Two-sided bounds on the π ionization energies of 2-chloropyridine

2-Chloropyridine, C₅H₄ClN, is the planar ring N–C(Cl)–CH–CH–CH–CH, numbered 1 to 6 in that order, with Cl7 on C2. The ring atoms lie on a circle in the yz plane, with z pointing from its centre to N1 and numbers increasing from +z towards +y, and outside bonds are radial. It has N1–C2 = 1.31, C2–C3 = 1.40, C3–C4 = 1.40, C4–C5 = 1.40, C5–C6 = 1.40, C6–N1 = 1.33, C2–Cl7 = 1.75 and C–H = 1.09 Å. Ĥ is the Coulomb Hamiltonian of 8 π electrons (50 more are frozen) in 7 orbitals: π₁² π₂² π₃² π₄² of Hartree–Fock (RHF) in cc-pVDZ, and the 3 virtual π combinations closest to the STO-3G space. Its rounded integrals define a finite-basis problem, not the continuum one. Energies are in eV, with totals counted from E(RHF) = −705.633 Eh. The Fock levels are π₁ −15.70 (27% on C2), π₂ −12.96 (70% on Cl7), π₃ −10.72 (34% on C4), π₄ −9.48 (25% on C5), π₅ 5.40 (36% on C4), π₆ 5.62 and π₇ 11.73 (18% each on C4 and C5). Percentages are uncertified weights of orbitals on atoms and, below, of vectors in excitations i → a of the RHF determinant (only the largest are listed).

ψ is the lowest of 490 ¹A′ states (in Cs). Bound the vertical ionization energies I₁ ≤ I₂ ≤ …, counted within each symmetry, to ²A″ states of C₅H₄ClN⁺ in the same orbitals, with trial spaces of up to n + 1 holes and n particles (1h, 2h1p, …) and sharp floors under higher levels. Bounds are rounded outwards. Widths are taken from the printed bounds; other table entries, intermediate steps and diagnostics use unrounded values.

As exceptions, the intervals for I + ε and comparisons between bounds come from the printed numbers. In the tables, the Ritz value θ₁ is an upper bound, and so is rounded up.

A converged Temple bound fixes ψ's energy at −1.9154. Counted from there, Ritz values θ_j are upper bounds on I_j. Let W be the Gram matrix of their residuals, with W₁₁ = σ₁². Let β_m be level m + 1, rounded down after an untimed diagonalization and proved by a Cholesky factorization, so that I_(m+1) ≥ β_m. If θ_m < β_m, the eigenvalues of the m×m matrix θ_j δ_jk − W_jk/√((β_m − θ_j)(β_m − θ_k)) are lower bounds on I₁ to I_m (Lehmann; Temple for m = 1).

²A″ has 784 states, beginning with 91% π₄ hole, 89% π₃ hole, 83% π₂ hole and 67% π₁ hole, and β₁ = 10.63, β₂ = 12.45 and β₃ = 14.33. The bare π₄ hole has θ = 9.480 + 1.915, and 25% of its variance is from 2h1p terms; its largest part is 14% π₃² π₄ → π₅². At 3h2p, θ₁ = 9.653, θ₂ = 10.718, W₁₁ = 2.849, W₂₂ = 3.071 and |W₁₂| = 0.1993. Temple gives I₁ ≥ 9.653 − 2.849/(10.63 − 9.653) ≈ 6.73. For m = 2 the diagonal is 9.653 − 2.849/2.797 = 8.63 and 10.718 − 3.071/1.732 = 8.94, and the coupling 0.1993/√(2.797×1.732) = 0.0905, so I₁ ≥ 8.61 and I₂ ≥ 8.96.
space | size | ms | θ₁ | σ₁ | I₁ ≥ (m = 1) | I₁ ≥ (m = 2) | I₁ ≥ (m = 3) | I₂ without β₁ | I₃ without β₂
1h | 4 | 3 | 11.40 | 6.09 | – | – | – | ≤ 12.64 | ≤ 14.88
2h1p | 52 | 3 | 10.75 | 5.20 | – | −23.18 | −101 | [1.99, 11.73] | [3.28, 14.04]
3h2p | 244 | 6 | 9.66 | 1.69 | 6.73 | 8.61 | 8.98 | [9.84, 10.72] | [10.00, 12.59]
4h3p | 540 | 25 | 9.61 | 1.07 | 8.48 | 9.20 | 9.33 | [10.39, 10.66] | [11.22, 12.52]
5h4p | 732 | 49 | 9.5816 | 0.134 | 9.5643 | 9.5752 | 9.5777 | [10.6334, 10.6363] | [12.427, 12.457]
6h5p | 780 | 59 | 9.5814 | 0.0798 | 9.5752 | 9.5791 | 9.5800 | [10.6357, 10.6361] | [12.439, 12.457]
At 5h4p, m = 3 is 4.4 times as tight as Temple.

The best bounds, including those from β, compare with Koopmans' theorem (ε is the Fock level, as rounded) as follows, for the distinct tabulated levels enclosed to within 2 eV:
state | largest part | I | width/I | Koopmans' −ε | I + ε
1 ²A″ | 91% π₄ hole | [9.5800, 9.5814] | 0.015% | 9.48 | [0.1000, 0.1014]
2 ²A″ | 89% π₃ hole | [10.6357, 10.6361] | 0.0038% | 10.72 | [−0.0843, −0.0839]
3 ²A″ | 83% π₂ hole | [12.45, 12.457] | 0.056% | 12.96 | [−0.510, −0.503]